Three bosons in a tilted box with a barrier, in one dimension

Three bosons (ħ = m = 1) move in the continuum between hard walls at x = ±3, in the potential v(x) = 0.2x + 2χ[−0.25, 0.25], where χ is 1 on its interval and 0 elsewhere. They have the Gaussian repulsion w(r) = 0.5 exp(−4r²). E is the lowest level, and E′ the second level.

Bounds, including those on one-particle levels and Onsager's cost, are rounded outwards (lower ones down, upper ones up). Tabulated gaps come from the printed numbers.

The lowest one-particle levels are:
orbital | free wavenumber | energy to first order in v | certified at least
1 | (1/6)π | 0.137 + 0.331 | 0.162
2 | (1/3)π | 0.548 + 0.008 | 0.709
3 | (1/2)π | 1.234 + 0.317 | 1.488
4 | (2/3)π | 2.193 + 0.029 | 2.285
5 | (5/6)π | 3.427 + 0.290 | 3.720
Dropping w gives E ≥ 3 × 0.162 = 0.486.

Onsager: w is positive definite, so the three particles with countercharges 0.7, 1 and 0.5 at −2, −1.25 and −0.25 have energy ≥ 0, self-terms included. In place of their repulsion, v gains 0.7w(|x + 2|) + w(|x + 1.25|) + 0.5w(|x + 0.25|), at a cost of ½(3 + 0.7² + 1² + 0.5²)w(0) + 0.7w(0.75) + 0.5w(1) + 0.35w(1.75) ≤ 1.227. The new levels give E ≥ 3 × 0.520 − 1.227 = 0.333, worse than dropping w.

A preliminary trial state gives E ≤ 0.95. Bazley's inequality w ≥ P[P(w + c)⁻¹P]⁻¹P − c holds for any projection P and shift c > 0. If P keeps the orbital products with energy under the cutoff 0.95 + 3c, all others stay at or above 0.95, and a finite matrix gives the bound. Projected singly, the pairs in the orbitals (1,1,1), even or odd under exchange, would trade means for harmonic means:
pair | number | ⟨w⟩ | 1/⟨1/(w + 0.02)⟩ − 0.02
(1,1) even | 3 | 0.173 | 0.031
First order is about 0.486 + 3 × 0.173 ≈ 1.005. The cutoff 1.01 keeps one state and gives 0.579. The best trial state's main configurations in the first eight orbitals have these uncertified weights.
orbitals | energy | in that matrix's lowest state | in the best trial state
(1,1,1) | 3 × 0.162 = 0.486 | 1.0000 | 0.8925
(1,1,2) | 2 × 0.162 + 0.709 = 1.033 | left out | 0.1010
(1,3,3) | 0.162 + 2 × 1.488 = 3.138 | left out | 0.0019
(1,1,4) | 2 × 0.162 + 2.285 = 2.609 | left out | 0.0012
(1,1,5) | 2 × 0.162 + 3.720 = 4.044 | left out | 0.0009
(1,2,2) | 0.162 + 2 × 0.709 = 1.580 | left out | 0.0007
(1,2,3) | 0.162 + 0.709 + 1.488 = 2.359 | left out | 0.0005
all others | – | under 0.0005 | 0.0013

Rayleigh–Ritz gives upper bounds, and gaps are relative to w's effect, 0.458.
c | cutoff | states | lower | upper | gap | time
0.02 | 1.01 | 1 | 0.57 | 1.01 | 96% | 30 ms
0.3 | 1.85 | 4 | 0.82 | 0.97 | 33% | 20 ms
1 | 3.95 | 13 | 0.913 | 0.953 | 8.7% | 20 ms
3 | 9.95 | 54 | 0.9397 | 0.9452 | 1.2% | 30 ms
7 | 21.95 | 181 | 0.94364 | 0.94416 | 0.11% | 40 ms
15 | 45.95 | 551 | 0.943964 | 0.944040 | 0.017% | 0.12 s
30 | 90.95 | 1529 | 0.943969 | 0.944037 | 0.015% | 1.1 s
At the fixed cutoff 45.95, c = 0.75 gives 0.943828, c = 7.5 gives 0.943955, c = 15 gives 0.943964 and c = 16.5 gives only the omitted states' 45.95 − 3 × 16.5 = −3.55. Altogether 0.943969 ≤ E ≤ 0.944037. Even without w, the enclosures of the orbital energies would leave a gap of 4.7×10⁻⁵.

The same method encloses the other states.
state | bound without w | main orbitals and weight | lower | upper | minus E
second level | 1.033 | (1,1,2), 88% | 1.305677 | 1.305719 | [0.361640, 0.361750]
third level | 1.580 | (1,2,2), 98% | 1.804200 | 1.804253 | [0.860163, 0.860284]

Other repulsions give:
w | E | E′ − E
0.05 exp(−4r²) | [0.53866, 0.53872] | [0.52161, 0.52174]
0.125 exp(−4r²) | [0.61367, 0.61374] | [0.48524, 0.48537]
0.25 exp(−4r²) | [0.73269, 0.73276] | [0.43189, 0.43201]
0.75 exp(−4r²) | [1.11398, 1.11408] | [0.35182, 0.35199]